Cutting a C₂₄H₁₈ hydrocarbon with four hexagons into fragments: lower bounds in the Hubbard model

The molecule is C₂₄H₁₈, with the SMILES C=C(C=Cc1ccccc1)c1ccc2ccc3ccccc3c2c1. Its 24 carbons, numbered in that order, have one π orbital each, and the 27 bonds are 1–2–…–10, 11–12–…–24, 2–11, 5–10, 11–24, 14–23 and 17–22. The Hamiltonian is H = −t Σ hᵢⱼ + U Σ nᵢ↑nᵢ↓, where hᵢⱼ = Σσ (c†ᵢσ cⱼσ + h.c.) hops along a bond. Here t = 1 and U = 4, so energies are in units of t.

We bound E₀, the lowest energy of this finite lattice model with 24 π electrons, using interacting pieces of at most six atoms.

Bounds are rounded outwards (lower ones down, upper ones up), unless marked “about”. Gaps and percentages come from the printed numbers.

From above, the best determinant found, which breaks spin symmetry with |n↑ − n↓| up to 0.88, gives −12.475 and a matrix-product state of bond dimension 300 gives E₀ ≤ −15.341, with a hopping energy of −26.3. For a lower bound, put xᵢ = nᵢ − 1 and qᵢ = xᵢ²/2. Since Σxᵢ = 0, the on-site terms equal 4Σqᵢ. If H is cut into pieces, E₀ is at least the sum of their lowest eigenvalues, each taken over all electron numbers N and spins S (Anderson's bound).

Start with the stars (an atom and its neighbours). A piece that lies inside a larger one is dropped. Each term is shared equally among those of the 23 pieces that contain it. Like pieces share a row.

piece | how many | N, S | energy ≥
−h₁₂ − (1/2)(h₂₃ + h₂,₁₁) + 4q₁ + (4/3)(q₂ + q₃) + q₁₁ | 1 | 4, 1 | −1.4254
−(1/2)(h₂₃ + h₃₄) + (4/3)(q₂ + q₃ + q₄) | 6 | 3, 1/2 | −0.7932
−(1/2)(h₂,₁₁ + h₁₁,₁₂ + h₁₁,₂₄) + (4/3)(q₂ + q₁₂ + q₂₄) + q₁₁ | 2 | 4, 1 | −1.0868
−(1/2)(h₃₄ + h₄₅) + (4/3)(q₃ + q₄) + q₅ | 9 | 3, 1/2 | −0.8247
−(1/2)(h₁₁,₂₄ + h₂₃,₂₄) + q₁₁ + q₂₃ + (4/3)q₂₄ | 1 | 3, 1/2 | −0.8558
−(1/2)(h₁₃,₁₄ + h₁₄,₁₅ + h₁₄,₂₃) + (4/3)(q₁₃ + q₁₅) + q₁₄ + q₂₃ | 2 | 4, 1 | −1.1152
−(1/2)(h₁₄,₂₃ + h₂₂,₂₃ + h₂₃,₂₄) + q₁₄ + q₂₂ + q₂₃ + (4/3)q₂₄ | 2 | 4, 1 | −1.1430

So E₀ ≥ −1.4254 − 6×0.7932 − 2×1.0868 − 9×0.8247 − 0.8558 − 2×1.1152 − 2×1.1430 = −21.1527. The pieces' ground states disagree: ⟨h₂₃⟩ is 0.76 in {1, 2, 3, 11} but 1.22 in {2, 3, 4} (the symmetry-averaged trial state has 0.69), and ⟨q₁₁⟩ is 0.056 in {1, 2, 3, 11} but 0.175 in {2, 11, 12, 24} (the trial state has 0.129). Moving a little of a term to the piece where it contributes the higher energy raises the sum.

The next table tunes the shares, then adds a free-electron piece that spans the whole graph (its minimum is −Σ|one-electron levels|), and then lets overlapping pieces trade terms Sᵢ·Sⱼ, xᵢxⱼ and longer hops that cancel in the sum. A linking piece is a bond that those rings miss, with its neighbours if that makes at most six.

pieces | how many | atoms in each | equal | tuned | free piece | trades | gap/hopping energy | seconds
bonds | 27 | 2 | −35.20 | −35.10 | −26.97 | −26.97 | 44% | 6.0
stars | 23 | 3–4 | −21.16 | −18.48 | −18.48 | −18.34 | 11% | 7.9
connected triples | 37 | 3 | −23.20 | −21.04 | −20.68 | −20.64 | 20% | 16
hexagons with linking pieces | 8 | 4–6 | −19.15 | −18.08 | −17.93 | −17.72 | 9.0% | 22
connected sets of four | 57 | 4 | −22.85 | −17.98 | −17.98 | −17.31 | 7.5% | 98
bonds with all their neighbours | 26 | 4–6 | −20.69 | −17.54 | −17.54 | −16.90 | 5.9% | 76

For the bonds with all their neighbours, the three steps remove 59%, 0% and 12% of the equal shares' gap. The connected sets of four end above the hexagons with linking pieces, although the latter have up to six atoms. Without the free piece, the tuned bonds do worse than simply dropping U, which gives about −32.77.

Here is a whole certificate on the hexagons with linking pieces, with the shares from the column “free piece” rounded. One piece is left with no terms. A piece's slack is its mean in the trial state less its bound.

piece | copies | N, S | energy ≥ | slack
−0.6h₁₂ − 0.8h₂₃ − 0.3h₂,₁₁ − 0.5h₃₄ + 2.2(q₁ + q₂) + 3.7q₃ + 0.4q₄ − 0.1q₁₁ | 1 | 4, 0 or 6, 0 | −1.394 | 0.113
−0.4(h₁₂ + h₁₁,₂₄) − 0.2h₂₃ − 0.7h₂,₁₁ − 0.5h₁₁,₁₂ + 1.8(q₁ + q₂) − 0.1q₃ + 3.4q₁₁ + 0.3q₁₂ + 0.2q₂₄ | 1 | 5, 1/2 or 7, 1/2 | −1.315 | 0.186
−0.5h₃₄ − h₄₅ − 0.6(h₅₆ + h₅,₁₀) + 0.4(q₃ + q₆ + q₁₀) + 3.6q₄ + 4.3q₅ | 1 | 5, 1/2 | −1.687 | 0.246
−0.4(h₅₆ + h₅,₁₀) − (h₆₇ + h₇₈ + h₈₉ + h₉,₁₀) − 0.3q₅ + 3.6(q₆ + q₁₀) + 4(q₇ + q₈ + q₉) | 1 | 6, 0 | −3.018 | 0.088
−0.5h₁₁,₁₂ − 0.6h₁₁,₂₄ − h₁₂,₁₃ − 0.9h₁₃,₁₄ − 0.4h₁₄,₂₃ − 0.7h₂₃,₂₄ + 0.7q₁₁ + 3.7q₁₂ + 4q₁₃ + 2q₁₄ + 2.1q₂₃ + 3.8q₂₄ | 1 | 6, 0 | −2.591 | 0.388
−0.9(h₁₄,₁₅ + h₁₆,₁₇) − 0.4h₁₄,₂₃ − h₁₅,₁₆ − 0.5(h₁₇,₂₂ + h₂₂,₂₃) + 2(q₁₄ + q₂₂) + 4(q₁₅ + q₁₆) + 2.2q₁₇ + 1.9q₂₃ | 1 | 6, 0 | −2.712 | 0.754
−0.9h₁₇,₁₈ − 0.3h₁₇,₂₂ − (h₁₈,₁₉ + h₁₉,₂₀ + h₂₀,₂₁) − 0.8h₂₁,₂₂ + 1.8q₁₇ + 4(q₁₈ + q₁₉ + q₂₀ + q₂₁) + 2q₂₂ | 1 | 6, 0 | −3.165 | 0.348
−0.1(h₁₃,₁₄ + h₁₄,₁₅ + h₁₆,₁₇ + h₁₇,₁₈) − 0.2(h₁₄,₂₃ + h₁₇,₂₂ + h₂₁,₂₂) − 0.5h₂₂,₂₃ − 0.3h₂₃,₂₄ | 1 | free | −2.120 | 0.538

So E₀ ≥ −1.394 − 1.315 − 1.687 − 3.018 − 2.591 − 2.712 − 3.165 − 2.120 = −18.002. The slacks add up to 2.661, which is this certificate's gap, and 28% of that lies in the piece on {14, 15, 16, 17, 22, 23}. The best entry in the table of all the cuts gives −16.90 ≤ E₀ ≤ −15.341.